Glauber dynamics of the Ising ferromagnet in a field on the kagome lattice

Every site of the kagome lattice (each site has 4 neighbours) has a spin + or −. A configuration's weight has a factor 3/2 per bond with equal spins and 3 per +. At rate 1 each site is redrawn given the rest. Bound the generator's least nonzero decay rate Δ, for all large periodic systems whose sides are multiples of 6 cells.

All bounds and ranges are rounded outwards (lower limits down, upper ones up). The percentage width comes from the printed bounds.

Dobrushin's bound. A one-site difference between two coupled copies heals at rate 1. It spreads to a neighbour no faster than its influence, the total variation by which it changes that neighbour's law. So Δ ≥ 1 − Σ influence. Throughout, outside neighbours are treated as independent, even if shared or adjacent, which only adds cases. A site's law, as one neighbour (the partner) changes, with one row for each value of its odds:
other neighbours | odds +:− without the partner | P(+) if the partner is +, − | influence
+++ | 81:8 | 243/259, 27/31 | 540/8029
++− | 9:2 | 27/31, 3/4 | 15/124
+−− | 2:1 | 3/4, 4/7 | 5/28
−−− | 8:9 | 4/7, 16/43 | 60/301
Here 1 − (4·60/301) gives Δ ≥ 61/301.

Pairs. Minus the generator is a sum H of projectors hₓ = 1 − (conditional average over site x), which commute unless adjacent, so H² ≥ H + Σ{h,h′} over bonds. Also {h,h′} ≥ −c(h + h′), with c the two sites' maximal correlation given the rest. The largest distinct values:
their odds without each other | joint weights | c²
8:9, 8:9 | [[64,48], [48,81]] | 2880²/(112·129·112·129) = 3600/90601
So the largest c equals the largest influence, and this gains nothing on Dobrushin.

The coefficient of h may depend on the other sites, which h leaves alone. An exact check shows {h,h′} + ah + a′h′ ≥ 0 with these a, listed by the site's odds without its partner, for partner +, −:
81:8 → 0.14, −0.01; 9:2 → 0.19, 0.01; 2:1 → 0.27, 0.06; 8:9 → 0.39, 0.14
Over its bonds, a site's a add up to 4·0.14 = 0.56 amid ++++; −0.01 + 3·0.19 = 0.56 amid +++−; 2·0.01 + 2·0.27 = 0.56 amid ++−−; 3·0.06 + 0.39 = 0.57 amid +−−−; 4·0.14 = 0.56 amid −−−−. The largest possible sum is 0.57, so Δ ≥ 0.43.

Clusters. A semidefinite program shares the products in H² among the bonds and the connected sets of k sites, so that each set's Σb{h,h′} + Σah is ≥ 0 for every boundary. Then Δ ≥ 1 − Σa, summed over the sets that contain a site.
k | shapes | boundary cases | Δ ≥ (each a constant) | Δ ≥ (each a depends on the neighbours) | unknowns in the latter | seconds
2 | 1 | 10 | 0.202 | 0.459 | 8 | 0.01
3 | 2 | 50 | 0.249 | 0.523 | 37 | 0.08
4 | 2 | 136 | 0.290 | 0.579 | 68 | 0.9
5 | 4 | 517 | 0.367 | 0.634 | 154 | 31
Without the positive products of non-neighbours, k = 5 gives 0.517.

Upper bound. Δ ≤ ⟨H²⟩/⟨H⟩ for any test function. Take Σεₓuₓ, with u = 1, −1 on +, − and ε of one sign. With dₓ = hₓuₓ, the ratio is 1 + 2Σ_bonds Re(ε*ε′)⟨dd′⟩/Σ_sites |ε|²⟨d²⟩. Each average lies between its extremes over all boundary conditions of a surrounding patch:
patch | ⟨d²⟩ | ⟨dd′⟩ | Δ ≤
7 sites (0.01 s) | 0.301 to 0.513 | −0.0658 to −0.025 | 0.806
10 sites (0.01 s) | 0.306 to 0.442 | −0.052 to −0.0257 | 0.768
14 sites (0.02 s) | 0.311 to 0.36 | −0.0402 to −0.0262 | 0.709
20 sites (0.7 s) | 0.312 to 0.337 | −0.0311 to −0.0268 | 0.682
Per cell, the last is 1 + (−12·0.0268)/(3·0.337). So 0.634 ≤ Δ ≤ 0.682, a width of 7.0% of the upper bound.